Barta and Temple with polynomials for a quadratic-plus-quartic potential in a disc

(a) A particle in the unit disc, with ψ = 0 on the boundary, has H = −∇² + V with V = 2r² − 4r⁴ (ħ²/2m = 1). E₀ is its lowest energy. Enclose E₀.
(b) As in (a), with V = 30r² − 4r⁴.

Bounds are rounded outwards (lower ones down, upper ones up), the second level without V is rounded down, and energy variances are rounded up. Gaps and percentages come from the rounded numbers as printed.

(a) The ground state has no node, so work among radial states. Here ∇²ψ = ψ″ + ψ′/r, with weight r.

If ψ > 0 inside, Barta's inequality gives E₀ ≥ inf U, where U = Hψ/ψ.

For ψ = (1 − r²)(1 − r²/3) = 1 − 4r²/3 + r⁴/3, Hψ = 16/3 − 10r²/3 − 20r⁴/3 + 6r⁶ − 4r⁸/3, and
  (3 − r²)(U − 16/3) = 34r²/3 − 14r⁴ + 4r⁶ = r²(1 − r²)(10 − 4r²) + 4r²/3 ≥ 0
so E₀ ≥ 16/3 > 5.3333.

For ψ = (1 − r²)(1 − 11r²/25 + 11r⁴/100) = 1 − 36r²/25 + 11r⁴/20 − 11r⁶/100, Hψ = 144/25 − 34r²/5 − 73r⁴/25 + 343r⁶/50 − 121r⁸/50 + 11r¹⁰/25, and
  (1 − r)(1 + r)(100 − 44r² + 11r⁴)(U − 23/4) = 1 + 148r² − 2433r⁴/4 + 2997r⁶/4 − 242r⁸ + 44r¹⁰ = r²(r² − 1/2)²[44(r² − 9/4)² + 571/2] + 32r²(r² − 101/128)² + 519r²/512 + 1 ≥ 0
so E₀ ≥ 23/4 = 5.75.

Without V the second level of this sector is j² > 30, with j the second zero of the Bessel function of order 0. As
  V + 2 = 2 + 2r² − 4r⁴ = (1 − r²)(2 + 4r²) ≥ 0
H's second level is E₁ ≥ 30 − 2 = 28 = ρ. If E₁ ≥ ρ, then (H − E₀)(H − ρ) ≥ 0, so a state of mean energy η < ρ and variance σ² gives Temple's bounds η − σ²/(ρ − η) ≤ E₀ ≤ η.

For ψ = 1 − 4r²/3 + r⁴/3, (H − 6)ψ = −2/3 + 14r²/3 − 26r⁴/3 + 6r⁶ − 4r⁸/3. Averaging over the normalized measure, ⟨rⁿ⟩ = 2/(n + 2). Then
  ‖ψ‖² = ⟨1 − 8r²/3 + 22r⁴/9 − 8r⁶/9 + r⁸/9⟩ = 1 − 4/3 + 22/27 − 2/9 + 1/45 = 38/135
  (ψ, (H − 6)ψ) = ⟨−2/3 + 50r²/9 − 136r⁴/9 + 172r⁶/9 − 110r⁸/9 + 34r¹⁰/9 − 4r¹²/9⟩ = −2/3 + 25/9 − 136/27 + 43/9 − 22/9 + 17/27 − 4/63 = −5/189
  ‖(H − 6)ψ‖² = ⟨4/9 − 56r²/9 + 100r⁴/3 − 800r⁶/9 + 1196r⁸/9 − 1048r¹⁰/9 + 532r¹²/9 − 16r¹⁴ + 16r¹⁶/9⟩ = 4/9 − 28/9 + 100/9 − 200/9 + 1196/45 − 524/27 + 76/9 − 2 + 16/81 = 14/405
so η = 6 + (−5/189)/(38/135) = 1571/266 and σ² = (14/405)/(38/135) − (25/266)² < 0.114. Thus E₀ ≥ 1571/266 − 0.114/(28 − 1571/266) > 5.9008.

So 5.9008 ≤ E₀ ≤ 5.9061, a gap of 0.092% of the kinetic energy (5.78). Numerically (uncertified) E₀ ≈ 5.90144. On the same scale the lower bounds 5.3333, 5.7500 and 5.9008 miss it by 9.8%, 2.6% and 0.011%, and the upper by 0.081%.

(b) For ψ = (1 − r²)(1 − 3r²/2 + 5r⁴/4) = 1 − 5r²/2 + 11r⁴/4 − 5r⁶/4, Hψ = 10 − 14r² − 34r⁴ + 185r⁶/2 − 97r⁸/2 + 5r¹⁰, and
  (1 − r)(1 + r)(4 − 6r² + 5r⁴)(U − 10) = 44r² − 246r⁴ + 420r⁶ − 194r⁸ + 20r¹⁰ = r²(r² − 2/5)²[(1 − r²)(158 − 20r²) + 582/5] + 12r²/125 + 2r⁴ ≥ 0
so E₀ ≥ 10.

As
  V = 30r² − 4r⁴ = r²(30 − 4r²) ≥ 0
H's second level is E₁ ≥ 30 = ρ.

For ψ = 1 − 3r²/2 + r⁴/2, (H − 12)ψ = −6 + 40r² − 55r⁴ + 21r⁶ − 2r⁸. Averaging over the normalized measure, ⟨rⁿ⟩ = 2/(n + 2). Then
  ‖ψ‖² = ⟨1 − 3r² + 13r⁴/4 − 3r⁶/2 + r⁸/4⟩ = 1 − 3/2 + 13/12 − 3/8 + 1/20 = 31/120
  (ψ, (H − 12)ψ) = ⟨−6 + 49r² − 118r⁴ + 247r⁶/2 − 61r⁸ + 27r¹⁰/2 − r¹²⟩ = −6 + 49/2 − 118/3 + 247/8 − 61/5 + 9/4 − 1/7 = −43/840
  ‖(H − 12)ψ‖² = ⟨36 − 480r² + 2260r⁴ − 4652r⁶ + 4729r⁸ − 2470r¹⁰ + 661r¹² − 84r¹⁴ + 4r¹⁶⟩ = 36 − 240 + 2260/3 − 1163 + 4729/5 − 1235/3 + 661/7 − 21/2 + 4/9 = 3049/630
so η = 12 + (−43/840)/(31/120) = 2561/217 and σ² = (3049/630)/(31/120) − (43/217)² < 18.7. Thus E₀ ≥ 2561/217 − 18.7/(30 − 2561/217) > 10.77.

So 10.77 ≤ E₀ ≤ 11.81, a gap of 16% of the kinetic energy (6.50). Numerically (uncertified) E₀ ≈ 11.174. On the same scale the lower bounds 10.00 and 10.77 miss it by 18% and 6.2%, and the upper by 9.8%.